Free energy of the Ising model with couplings of both signs on the stacked dice lattice with two types of bond

The infinite stacked dice lattice has sites A, B and C in each cell (x,y,z). With a bare letter meaning cell 0, the bonds of type 1 are the translates of A–A(0,0,1), A–B, A–B(−1,0,0), A–B(0,−1,0), B–C, B–C(−1,0,0), B–C(0,−1,0) and C–C(0,0,1); those of type 2 are the translates of B–B(0,0,1). Each site has a spin + or −, and δᵢⱼ is 1 for equal spins and 0 otherwise. The Boltzmann weight has a factor (6/5)^δᵢⱼ for each bond of type 1 and (1/2)^δᵢⱼ for each bond of type 2. Up to a shift of the energy's zero, that is H = −ΣJσᵢσⱼ with βJ₁ = 0.091 and βJ₂ = −0.347. Z sums these weights on a box of N sites with free boundaries. Bound p = lim (ln Z)/N, which is −βf per site.

Bounds are rounded outwards (lower ones down, upper ones up). Gaps and percentages come from the printed numbers.

The best product state found is uniform. By Gibbs–Bogoliubov, p is at least any state's entropy plus its mean log weight, here ln 2 + (4/3) ln(6/5) + (1/6) ln(1/2), so p ≥ 0.8207.

Order the sites by z, then y, then x, then letter, and write the weight as a product of one factor W per site, which depends on that site and on a few earlier ones, its shield. Summing over the last site turns its W into a number R(shield), and so on backwards, so each site multiplies Z by between min R and max R. Moving a positive factor from some sites in one W to their translates in another leaves p unchanged, and can make R more even. Each site is numbered 0, and its shield 1, 2, … is the first k of its list, but always includes those before the semicolon, with which it interacts.
A: B(−1,0,0), B(0,−1,0), A(0,0,−1); B(0,0,−1), C(−1,0,0), C(0,−1,0), B(1,−1,0), C(0,0,−1), A(0,1,−1), A(1,0,−1), B(0,1,−1), B(1,0,−1)
B: A, C(−1,0,0), C(0,−1,0), B(0,0,−1); B(1,−1,0), C(0,0,−1), A(0,1,−1), A(1,0,−1), B(0,1,−1), B(1,0,−1), B(−1,1,−1), B(−1,0,0)
C: B, C(0,0,−1); B(0,1,−1), B(1,0,−1), C(1,−1,0), A(1,1,−1), B(1,1,−1), B(1,−1,0), B(2,−1,0), C(0,1,−1), C(1,0,−1), A(0,2,−1)
Shield states are listed up to reversing all spins.

With nothing moved, only the sites that interact with site 0 matter.
A: W = (6/5)^(δ₀₁ + δ₀₂ + δ₀₃), so R(+++) = 216/125 + 1 = 341/125, R(++−) = R(+−+) = R(+−−) = 36/25 + 6/5 = 66/25.
B: W = (6/5)^(δ₀₁ + δ₀₂ + δ₀₃) · (1/2)^δ₀₄, so R(++++) = 108/125 + 1 = 233/125, R(+++−) = 216/125 + 1/2 = 557/250, R(++−+) = R(+−++) = R(+−−−) = 18/25 + 6/5 = 48/25, R(++−−) = R(+−+−) = R(+−−+) = 36/25 + 3/5 = 51/25.
C: W = (6/5)^(δ₀₁ + δ₀₂), so R(++) = 36/25 + 1 = 61/25, R(+−) = 2×6/5 = 12/5.
Hence 66/25 × 233/125 × 12/5 ≤ e^(3p) ≤ 341/125 × 557/250 × 61/25, and 0.822 ≤ p ≤ 0.899.

At k = 3, move factors from 3,4 of B to 0,3 of C.
A: W = (6/5)^(δ₀₁ + δ₀₂ + δ₀₃), so R(+++) = 216/125 + 1 = 341/125, R(++−) = R(+−+) = R(+−−) = 36/25 + 6/5 = 66/25.
B: W = (6/5)^(δ₀₁ + δ₀₂ + δ₀₃) · (1/2)^δ₀₄ · (20/19)^δ₃₄, so R(++++) = 432/475 + 20/19 = 932/475, R(+++−) = 216/125 + 1/2 = 557/250, R(++−+) = 18/25 + 6/5 = 48/25, R(++−−) = 144/95 + 12/19 = 204/95, R(+−++) = R(+−−−) = 72/95 + 24/19 = 192/95, R(+−+−) = R(+−−+) = 36/25 + 3/5 = 51/25.
C: W = (6/5)^(δ₀₁ + δ₀₂) · (19/20)^δ₀₃, so R(+++) = 171/125 + 1 = 296/125, R(++−) = 36/25 + 19/20 = 239/100, R(+−+) = R(+−−) = 57/50 + 6/5 = 117/50.
Hence 66/25 × 48/25 × 117/50 ≤ e^(3p) ≤ 341/125 × 557/250 × 239/100, and 0.824 ≤ p ≤ 0.892.

At k = 4, move factors from 1,4 of B to 0,4 of A; 2,4 of B to 0,4 of C and 3,4 of B to 0,3 of C.
A: W = (6/5)^(δ₀₁ + δ₀₂ + δ₀₃) · (16/17)^δ₀₄, so R(++++) = 1.626 + 1 = 2.626, R(+++−) = 1.728 + 0.941 = 2.669, R(++−+) = R(+−++) = R(+−−−) = 1.355 + 1.200 = 2.555, R(++−−) = R(+−+−) = R(+−−+) = 1.440 + 1.129 = 2.569.
B: W = (6/5)^(δ₀₁ + δ₀₂ + δ₀₃) · (1/2)^δ₀₄ · (17/16)^(δ₁₄ + δ₂₄ + δ₃₄), so R(++++) = 1.0363 + 1.1995 ≈ 2.236, R(+++−) = 1.728 + 0.500 = 2.228, and otherwise R = 2.168.
C: W = (6/5)^(δ₀₁ + δ₀₂) · (16/17)^(δ₀₃ + δ₀₄), so R(++++) = 1.276 + 1 = 2.276, R(+++−) = R(++−+) = 1.355 + 0.941 = 2.296, R(++−−) = 1.440 + 0.886 = 2.326, R(+−++) = R(+−−−) = 1.063 + 1.200 = 2.263, R(+−+−) = R(+−−+) = 2×1.1294 ≈ 2.259.
Hence, rounding outwards, 2.555 × 2.167 × 2.258 ≤ e^(3p) ≤ 2.670 × 2.236 × 2.326, and 0.841 ≤ p ≤ 0.877.

Next, arbitrary moved factors are optimized for each side separately, the lower one by a local search. The upper bound is then the Markov entropy decomposition, which replaces the entropy per site by that of a site given its shield. Gaps are relative to Δ = p − 0.8207, the gain over uniformly random states, which is 0.0304 at the midpoint of the best bounds.
k | shield states | p ≥ | p ≤ | gap/Δ | time
2 | 14 | 0.822 | 0.899 | 253% | 0.08 s
3 | 16 | 0.827 | 0.885 | 191% | 0.08 s
4 | 24 | 0.842 | 0.869 | 89% | 0.1 s
5 | 48 | 0.843 | 0.862 | 63% | 0.1 s
6 | 96 | 0.846 | 0.858 | 39% | 0.1 s
8 | 384 | 0.8478 | 0.8554 | 25% | 0.3 s
10 | 1,536 | 0.8488 | 0.8538 | 16% | 1 s
12 | 6,144 | 0.8496 | 0.8526 | 9.9% | 13 s

Adding B(0,0,−1) for A and B(1,0,−1) for C at k = 4 divides the gap by 2.1, while adding B(0,1,−1) for C at k = 3 removes 25% of it. The Bethe approximation, 0.8514, is not excluded by the bounds. At k = 8, the upper bound is 0.899 with nothing moved, no better with one-site factors, 0.8555 with pairs, no better with triples and 0.8554 with four-site factors, as with all factors.

The local distribution that attains the k = 12 upper bound has, uncertified, ⟨δᵢⱼ⟩ = 0.552 on type 1 and ⟨δᵢⱼ⟩ = 0.331 on type 2, against 0.500 and 0.500 in the product state. With the weight (1/2)^(δᵢⱼ) changed to w^(δᵢⱼ), w = 2/5 gives p ≤ 0.8298 and w = 5/8 gives p ≤ 0.8792. As p is convex in ln w, with slope (1/3)⟨δᵢⱼ⟩ on type 2, chords to p ≥ 0.8496 prove 0.26 ≤ ⟨δᵢⱼ⟩ ≤ 0.40, averaged over bonds of type 2.